A rational local energy for a quadratic-plus-quartic potential in three dimensions

(a) A particle in three dimensions has H = −∇² + V with V = 2r⁴ − r²/4 (ħ²/2m = 1). E₀ is its lowest energy with angular momentum ℓ = 2. Bound E₀ by Barta's inequality, with a polynomial factor in the positive function, and by a trial state.
(b) As in (a), with V = 9r⁴ − r²/4.

Bounds are rounded outwards (lower ones down, upper ones up). Gaps and percentages come from the rounded numbers as printed.

(a) Writing ψ = r²Yf(r), with Y a spherical harmonic, makes f a radial function in 7 dimensions, with ∇²f = f″ + 6f′/r and weight r⁶.

If f > 0 and U = Hf/f, the energy of any gf is ∫f²(g′² + Ug²) with the same weight, so E₀ ≥ inf U.

Take f = φ = e^(−5r²/4). Then
  f′/φ = −5r/2
  ∇²f/φ = 25r²/4 − 35/2
  U = 2r⁴ − 13r²/2 + 35/2
  U − 61/5 = 2r⁴ − 13r²/2 + 53/10 = 2(r² − 13/8)² + 3/160 ≥ 0
so E₀ ≥ 61/5 = 12.2.

Take f = (1 + 2r²/3)φ with φ = e^(−19r²/12). Then
  f′/φ = −19r³/9 − 11r/6
  ∇²f/φ = 361r⁴/54 − 475r²/36 − 77/6
  U = (4r⁶/3 − 131r⁴/27 + 233r²/18 + 77/6)/(1 + 2r²/3)
  (2r² + 3)(U − 51/4) = 4r⁶ − 131r⁴/9 + 40r²/3 + 1/4 = 4r²(r² − 131/72)² + 119r²/1296 + 1/4 ≥ 0
so E₀ ≥ 51/4 = 12.75.

Take f = (1 + 4r²/5 + 7r⁴/15)φ with φ = e^(−23r²/12). Then
  f′/φ = −161r⁵/90 − 6r³/5 − 67r/30
  ∇²f/φ = 3703r⁶/540 − 1357r⁴/90 − 403r²/180 − 469/30
  U = (14r⁸/15 − 1451r⁶/270 + 1519r⁴/90 + 179r²/90 + 469/30)/(1 + 4r²/5 + 7r⁴/15)
  (7r⁴ + 12r² + 15)(U − 66/5) = 14r⁸ − 1451r⁶/18 + 4823r⁴/30 − 3857r²/30 + 73/2 = (r² − 3/4)²[14(r² − 1073/504)² + 1807/90720] + 17r²/96 + 509/640 ≥ 0
so E₀ ≥ 66/5 = 13.2.

Upper bound. The mean energy of any trial state is at least E₀. The state f = e^(−ar²/2) has ⟨rⁿ⁺²⟩/⟨rⁿ⟩ = (n + 7)/(2a), and kinetic energy 7a/2. So ⟨H⟩ = 7a/2 + 63/(2a²) − 7/(8a), which has a minimum near a = 2.59, and a = 5/2 gives E₀ ≤ 35/4 + 126/25 − 7/20 = 336/25 = 13.44.

A more flexible state does better. Take f = (1 + 9r²/8)φ with φ = e^(−27r²/16), so that f′/φ = −243r³/64 − 9r/8. Averaging over the normalized φ², ⟨rⁿ⁺²⟩/⟨rⁿ⟩ = 4(n + 7)/27, so ⟨r²⟩ = 28/27, ⟨r⁴⟩ = 112/81, ⟨r⁶⟩ = 4928/2187 and ⟨r⁸⟩ = 256256/59049. Then
  norm = ⟨81r⁴/64 + 9r²/4 + 1⟩ = 7/4 + 7/3 + 1 = 61/12
  kinetic = ⟨59049r⁶/4096 + 2187r⁴/256 + 81r²/64⟩ = 2079/64 + 189/16 + 21/16 = 2919/64
  potential = ⟨81r⁸/32 + 1071r⁶/256 + 23r⁴/16 − r²/4⟩ = 8008/729 + 9163/972 + 161/81 − 7/27 = 64561/2916
and E₀ ≤ (2919/64 + 64561/2916)/(61/12) < 13.328.

So 13.200 ≤ E₀ ≤ 13.328, a gap of 0.96% of the height above the bottom of the well (13.3). Numerically (uncertified) E₀ ≈ 13.3192. On the same scale the lower bounds 12.200, 12.750 and 13.200 miss it by 8.4%, 4.3% and 0.90%, and the upper bounds 13.440 and 13.328 by 0.91% and 0.066%.

(b) Take f = φ = e^(−2r²). Then
  f′/φ = −4r
  ∇²f/φ = 16r² − 28
  U = 9r⁴ − 65r²/4 + 28
  U − 165/8 = 9r⁴ − 65r²/4 + 59/8 = 9(r² − 65/72)² + 23/576 ≥ 0
so E₀ ≥ 165/8 = 20.625.

Take f = (1 + r²)φ with φ = e^(−31r²/12). Then
  f′/φ = −31r³/6 − 19r/6
  ∇²f/φ = 961r⁴/36 − 1085r²/36 − 133/6
  U = (9r⁶ − 323r⁴/18 + 269r²/9 + 133/6)/(1 + r²)
  (r² + 1)(U − 43/2) = 9r⁶ − 323r⁴/18 + 151r²/18 + 2/3 = 9r²(r² − 21/20)² + (43/45)(r² − 5/6)² + 637r²/10800 + 1/324 ≥ 0
so E₀ ≥ 43/2 = 21.5.

Take f = (1 + 7r²/5 + 11r⁴/10)φ with φ = e^(−25r²/8). Then
  f′/φ = −55r⁵/8 − 87r³/20 − 69r/20
  ∇²f/φ = 1375r⁶/32 − 775r⁴/16 − 1407r²/80 − 483/20
  U = (99r⁸/10 − 4903r⁶/160 + 4567r⁴/80 + 1387r²/80 + 483/20)/(1 + 7r²/5 + 11r⁴/10)
  (11r⁴ + 14r² + 10)(U − 133/6) = 99r⁸ − 4903r⁶/16 + 7849r⁴/24 − 3287r²/24 + 119/6 = (r² − 7/6)²[99(r² − 353/924)² + 1055/8624] + 23r⁶/112 + 205r⁴/168 ≥ 0
so E₀ ≥ 133/6 > 22.166.

Upper bound. The state f = e^(−ar²/2) has ⟨rⁿ⁺²⟩/⟨rⁿ⟩ = (n + 7)/(2a), and kinetic energy 7a/2. So ⟨H⟩ = 7a/2 + 567/(4a²) − 7/(8a), which has a minimum near a = 4.31, and a = 9/2 gives E₀ ≤ 63/4 + 7 − 7/36 = 203/9 < 22.556.

A more flexible state does better. Take f = (1 + 5r²/3)φ with φ = e^(−11r²/4), so that f′/φ = −55r³/6 − 13r/6. Averaging over the normalized φ², ⟨rⁿ⁺²⟩/⟨rⁿ⟩ = (n + 7)/11, so ⟨r²⟩ = 7/11, ⟨r⁴⟩ = 63/121, ⟨r⁶⟩ = 63/121 and ⟨r⁸⟩ = 819/1331. Then
  norm = ⟨25r⁴/9 + 10r²/3 + 1⟩ = 175/121 + 70/33 + 1 = 1658/363
  kinetic = ⟨3025r⁶/36 + 715r⁴/18 + 169r²/36⟩ = 175/4 + 455/22 + 1183/396 = 13349/198
  potential = ⟨25r⁸ + 1055r⁶/36 + 49r⁴/6 − r²/4⟩ = 20475/1331 + 7385/484 + 1029/242 − 7/44 = 92463/2662
and E₀ ≤ (13349/198 + 92463/2662)/(1658/363) < 22.366.

So 22.166 ≤ E₀ ≤ 22.366, a gap of 0.90% of the height above the bottom of the well (22.3). Numerically (uncertified) E₀ ≈ 22.3472. On the same scale the lower bounds 20.625, 21.500 and 22.166 miss it by 7.7%, 3.8% and 0.81%, and the upper bounds 22.556 and 22.366 by 0.94% and 0.084%.